A moment bootstrap for the Hubbard model on the square tube at n = 1/2

Spin-½ electrons move on an infinite one-dimensional lattice with sites A, B, C and D in each cell. Each cell's bonds, with the far end's cell offset in brackets, are of two types:
  α (legs): A–A(1), B–B(1), C–C(1), D–D(1), with t = 1
  β (rungs): A–B, A–D, B–C, C–D, with t = 0.5
Each site has four bonds.

  H = −Σ_bonds t T_ij + Σ_sites U d_i,

with T_ij = Σ_σ (c†_iσ c_jσ + h.c.), n_i = n_i↑ + n_i↓ and d_i = n_i↑ n_i↓. Here U = 16. There are n = 1/2 electrons per site, or 2 per cell, and e is the ground-state energy per site. Which families of operators raise the lower bound on e most?

Bounds on e are rounded outwards (lower ones down, upper ones up), and a tiny safety margin can shift even round values. Gaps and percentages come from the rounded bounds.

For any operators O_a, the matrix ⟨O_a† O_b⟩ is positive semidefinite. The expectation values (moments) of a ground state averaged over the symmetries of H obey this. So the least energy of all symmetric moments that do, and that have the given density, is a lower bound, which a sum of squares certifies. Sites are named by position, so B1 is site B of cell 1. The equation of motion
  [c↑(A1), H] = −[c↑(A0) + c↑(A2)] + 16 n↓(A1) c↑(A1) − 0.5 [c↑(B1) + c↑(D1)]
suggests which O to try.

Positive density matrices on single bonds, kept throughout, give e ≥ −1.5001. At that optimum the amplitudes g = ⟨c†_i↑ c_j↑⟩ around a site have Σg² = 4 × 0.250² ≈ 0.250, above Pauli's limit ⟨n↑⟩(1 − ⟨n↑⟩) = 0.250 × 0.750 ≈ 0.188. Operators are taken from windows: those of radius 0 to 5, counted in bonds, around the site A0 hold 1, 5, 12, 20, 28 and 36 sites. Taking as O every c_i and c†_i in the largest window gives −1.0356. That optimum has Σg² = 2 × 0.204² + 2 × 0.110² ≈ 0.107. The site is empty, spin up, spin down or doubly occupied with probabilities 0.500, 0.250, 0.250 and 0, for which Cauchy–Schwarz allows 0.250(√0.500 + √0)² ≈ 0.125. Adding b_iσ = (2n_i,−σ − 1)c_iσ gives −0.9240. With windows of radius 0, 1, 2, 3 and 5 this bound is −1.5001, −1.1181, −1.0003, −0.9451 and −0.9240.

Upper bounds come from trial states. Uncorrelated sites, filled at random so as to minimize just the on-site terms, have energy 0. A Hartree–Fock state (local spins up to 0.25, a net spin of 0.25 per site) gives e ≤ −0.6773. Matrix-product states of bond dimension 16, 40 and 100 give e ≤ −0.6576, −0.6839 and −0.7214. A gap is the distance from a lower bound to −0.7214, relative to the energy 0.7214 gained over the uncorrelated sites.

Each round now tries every remaining family and keeps the best. One-site operators fill the window of radius 3, and the others that of radius 2, which has 16 bonds. Here a pair i, j is a bond; l is two bonds from i; ñ_i = n_i − 1; S is the spin. Adjoints and all spin components are included. The 4-site ρ is the density matrix of the sites A0 B0 A1 B1. A ground state also has ⟨[H, O]⟩ = 0, which is tried for number-conserving O of low degree whose equation needs no new moments. Each entry is the rise of the rounded lower bound, in percent of the distance 0.2026 from −0.9240 to the upper bound, and 0 stands for anything under 0.05.
family | new moments at first | round 1 | round 2 | round 3 | round 4 | round 5
{n_i, n_i², S_i, c†_i c_j} | 191 | 0 | 0 | 0.2 | 0 | 0
{c_i c_i, c_i c_j} | 74 | 0 | 0 | 0 | 0 | 0
ñ_i c_j | 176 | 15.5 | 2.7 | 2.8 | kept | kept
S_i c_j | 223 | 34.3 | kept | kept | kept | kept
c†_i c_j c_j | 176 | 0.6 | 2.3 | 0.8 | 0.3 | kept
S_i S_j | 53 | 0 | 0 | 0 | 0 | 0
S_i b_j | 223 | 27.4 | 5.4 | kept | kept | kept
S_i S_l | 109 | 0 | 0 | 0 | 0 | 0
4-site ρ | 275 | 0.1 | 0.5 | 0.6 | 0.1 | 0.1
⟨[H, O]⟩ = 0 | 0 | no equations | no equations | no equations | no equations | 0
Once S_i c_j is in, the gain from c†_i c_j c_j grows from 0.6% to 2.3%. Most of what S_i b_j offered in round 1 is also supplied by S_i c_j. Most of what ñ_i c_j offered in round 1 is also supplied by S_i c_j.

In the ladder each row adds to those above it. The last columns are some uncertified means at one optimum. Sums and limits use their unrounded values.
added | moments | largest matrix | seconds for this solve alone | lower bound | gap | d_i | T_ij on α | T_ij on β | S_i·S_j on α | S_i·S_j on β | Σg² | its Cauchy–Schwarz limit
bonds only | 18 | 4 | <0.1 | −1.5001 | 108% | 0.000 | 1.000 | 1.000 | 0.000 | 0.000 | 0.250 | 0.125
c_i | 45 | 36 | <0.1 | −1.0356 | 44% | 0.000 | 0.815 | 0.441 | −0.018 | −0.053 | 0.107 | 0.125
b_i | 99 | 72 | 0.1 | −0.9240 | 28% | 0.001 | 0.765 | 0.341 | −0.091 | −0.260 | 0.088 | 0.135
S_i c_j | 322 | 104 | 0.7 | −0.8545 | 18% | 0.002 | 0.697 | 0.377 | −0.043 | −0.064 | 0.079 | 0.141
S_i b_j | 675 | 136 | 3 | −0.8435 | 17% | 0.002 | 0.691 | 0.381 | −0.042 | −0.053 | 0.078 | 0.142
ñ_i c_j | 999 | 168 | 6 | −0.8378 | 16% | 0.002 | 0.691 | 0.371 | −0.040 | −0.049 | 0.077 | 0.142
c†_i c_j c_j | 1394 | 200 | 10 | −0.8372 | 16% | 0.002 | 0.690 | 0.371 | −0.041 | −0.048 | 0.077 | 0.142
4-site ρ | 1578 | 200 | 11 | −0.8369 | 16% | 0.002 | 0.690 | 0.370 | −0.039 | −0.040 | 0.077 | 0.142
all the others at once | 2169 | 200 | 20 | −0.8367 | 16% | 0.003 | 0.691 | 0.371 | −0.040 | −0.042 | 0.077 | 0.143

From the bound −0.8369 after round 5, leaving out c_i costs 0.0446; S_i c_j costs 0.0257; b_i costs 0.0218; S_i b_j costs 0.0107; ñ_i c_j costs 0.0037; c†_i c_j c_j costs 0.0006; 4-site ρ costs 0.0003.

The gap 0.1153 of the best bound splits among the terms of H by the difference of their uncertified means:
term | coefficient per site | mean in the bound | in the best trial state | part of the gap
d_i | 16 | 0.00251 | 0.00157 | −0.015
T_ij on α bonds | −1 | 0.69099 | 0.57313 | 0.118
T_ij on β bonds | −0.5 | 0.37147 | 0.34701 | 0.012

Result: −0.8367 ≤ e ≤ −0.7214, a gap of 16%. The best mean-field energy found, −0.6773, is too high by 0.0441 to 0.1594.